An electron in a layer with image forces, an electric field and a magnetic field: hypervirial bounds

In effective atomic units, H = −½ d²/dz² − 0.25/z − 0.02z + 0.00125(z − 5)² acts in the 1D continuum region 0 < z < 10, with ψ = 0 on both walls. The 1/z term is the attraction to an image charge. The electric force is 0.02, towards the right wall. A magnetic field B = 0.05 lies in the plane of the walls, and the momentum along them centres its parabola at z = 5. Use moments of the density to locate E, the second level, and its force on the wall at z = R = 10, meaning −∂E/∂R at fixed potential.

Bounds, including intermediate ones, are rounded outwards (lower ones down, upper ones up). Gaps come from the printed numbers.

With z = 10x and e = 200E, u = ψ obeys −u″ + Qu = eu, where Q = −5/x + 25/4 − 65x + 25x². Let ∫u² dx = 1 and w = u′(1)². For g(0) = 0, the commutator with g∂ + ∂g gives ⟨Dg⟩ = g(1)w, where Dg = ½g‴ + 2(e − Q)g′ − Q′g. So
  g = x: w = 2e + 5⟨1/x⟩ − 25/2 + 195⟨x⟩ − 100⟨x²⟩
  g = x²: w = 4e⟨x⟩ + 15 − 25⟨x⟩ + 325⟨x²⟩ − 150⟨x³⟩
  g = x³: w = 6e⟨x²⟩ + 3 + 25⟨x⟩ − (75/2)⟨x²⟩ + 455⟨x³⟩ − 200⟨x⁴⟩
  g = x⁴: w = 8e⟨x³⟩ + 12⟨x⟩ + 35⟨x²⟩ − 50⟨x³⟩ + 585⟨x⁴⟩ − 250⟨x⁵⟩
  g = x⁵: w = 10e⟨x⁴⟩ + 30⟨x²⟩ + 45⟨x³⟩ − (125/2)⟨x⁴⟩ + 715⟨x⁵⟩ − 300⟨x⁶⟩
  g = x⁶: w = 12e⟨x⁵⟩ + 60⟨x³⟩ + 55⟨x⁴⟩ − 75⟨x⁵⟩ + 845⟨x⁶⟩ − 350⟨x⁷⟩
  g = x⁷: w = 14e⟨x⁶⟩ + 105⟨x⁴⟩ + 65⟨x⁵⟩ − (175/2)⟨x⁶⟩ + 975⟨x⁷⟩ − 400⟨x⁸⟩
If Dg > 0 inside and g(1) ≤ 0, the two sides have opposite signs, so no level has that e. Dg is linear in e, so checking two energies excludes all between. The windows below are placed knowing the levels, from local-energy bounds.

g = 3x − 39x² + 75x³ − 52x⁵ − 20x⁶ + 33x⁷ has g(1) = 0 and
  x·Dg = e(6x − 156x² + 450x³ − 520x⁵ − 240x⁶ + 462x⁷) + 15 − (795/2)x + 3435x² − (34695/2)x³ + 36435x⁴ − 9385x⁵ − 33535x⁶ − (8375/2)x⁷ + 39175x⁸ − 13200x⁹.
At e = −14 that is 15 − (963/2)x + 5619x² − (47295/2)x³ + 36435x⁴ − 2105x⁵ − 30175x⁶ − (21311/2)x⁷ + 39175x⁸ − 13200x⁹, which stays above 0.33 on 0 < x < 1, coming closest near x = 0.40.
At e = −11 that is 15 − (927/2)x + 5151x² − (44595/2)x³ + 36435x⁴ − 3665x⁵ − 30895x⁶ − (18539/2)x⁷ + 39175x⁸ − 13200x⁹, which stays above 0.28 on 0 < x < 1, coming closest near x = 0.35.
This excludes −14 ≤ e ≤ −11.

g = 2x − 28x² + 32x³ + 197x⁴ − 528x⁵ + 463x⁶ − 138x⁷ has g(1) = 0 and
  x·Dg = e(4x − 112x² + 192x³ + 1576x⁴ − 5280x⁵ + 5556x⁶ − 1932x⁷) + 10 − 349x + 4254x² − 19445x³ + 12930x⁴ + 152820x⁵ − 470465x⁶ + 561710x⁷ − 296600x⁸ + 55200x⁹.
At e = −7 that is 10 − 377x + 5038x² − 20789x³ + 1898x⁴ + 189780x⁵ − 509357x⁶ + 575234x⁷ − 296600x⁸ + 55200x⁹, which stays above 0.41 on 0 < x < 1, coming closest near x = 0.34.
At e = −5 that is 10 − 369x + 4814x² − 20405x³ + 5050x⁴ + 179220x⁵ − 498245x⁶ + 571370x⁷ − 296600x⁸ + 55200x⁹, which stays above 0.96 on 0 < x < 1, coming closest near x = 0.06.
This excludes −7 ≤ e ≤ −5.

Local-energy bounds show that the second level is the only one between e = −5 and 29, with the next Δ ≈ 47.4 higher. For each degree of g, linear programs extend chains of excluded windows inwards from those two values until the steps become small, each aimed part of the way to the known level and checked exactly. On what is left, any g with g(1) = 1 puts w between the extremes of Dg.
degree | new windows | e ≥ | e ≤ | gap/Δ | w ≥ | w ≤ | seconds
4 | 0 | −5 | 29 | 0.72 | – | – | 0.05
6 | 0 | −5 | 29 | 0.72 | – | – | 0.06
8 | 2 | −2 | 29 | 0.65 | – | – | 0.1
10 | 8 | 4 | 29 | 0.53 | – | – | 0.3
12 | 13 | 4.8 | 8.1 | 0.070 | 76.7 | 85.4 | 0.5
14 | 17 | 5.1 | 6.4 | 0.027 | 77.5 | 80.8 | 0.8
16 | 11 | 5.18 | 6.04 | 0.018 | 77.6 | 80.0 | 0.8
The best of these give 0.0259 ≤ E ≤ 0.0302, and the force w/(2R³) = w/2000 lies between 0.0388 and 0.0400.

The eigenfunction has e ≈ 5.37, ⟨1/x⟩ ≈ 3.483, ⟨x⟩ ≈ 0.4738 and ⟨x²⟩ ≈ 0.2986 (uncertified), so the first relation reads w ≈ 10.74 + 17.42 − 12.50 + 92.39 − 29.86 ≈ 78.2.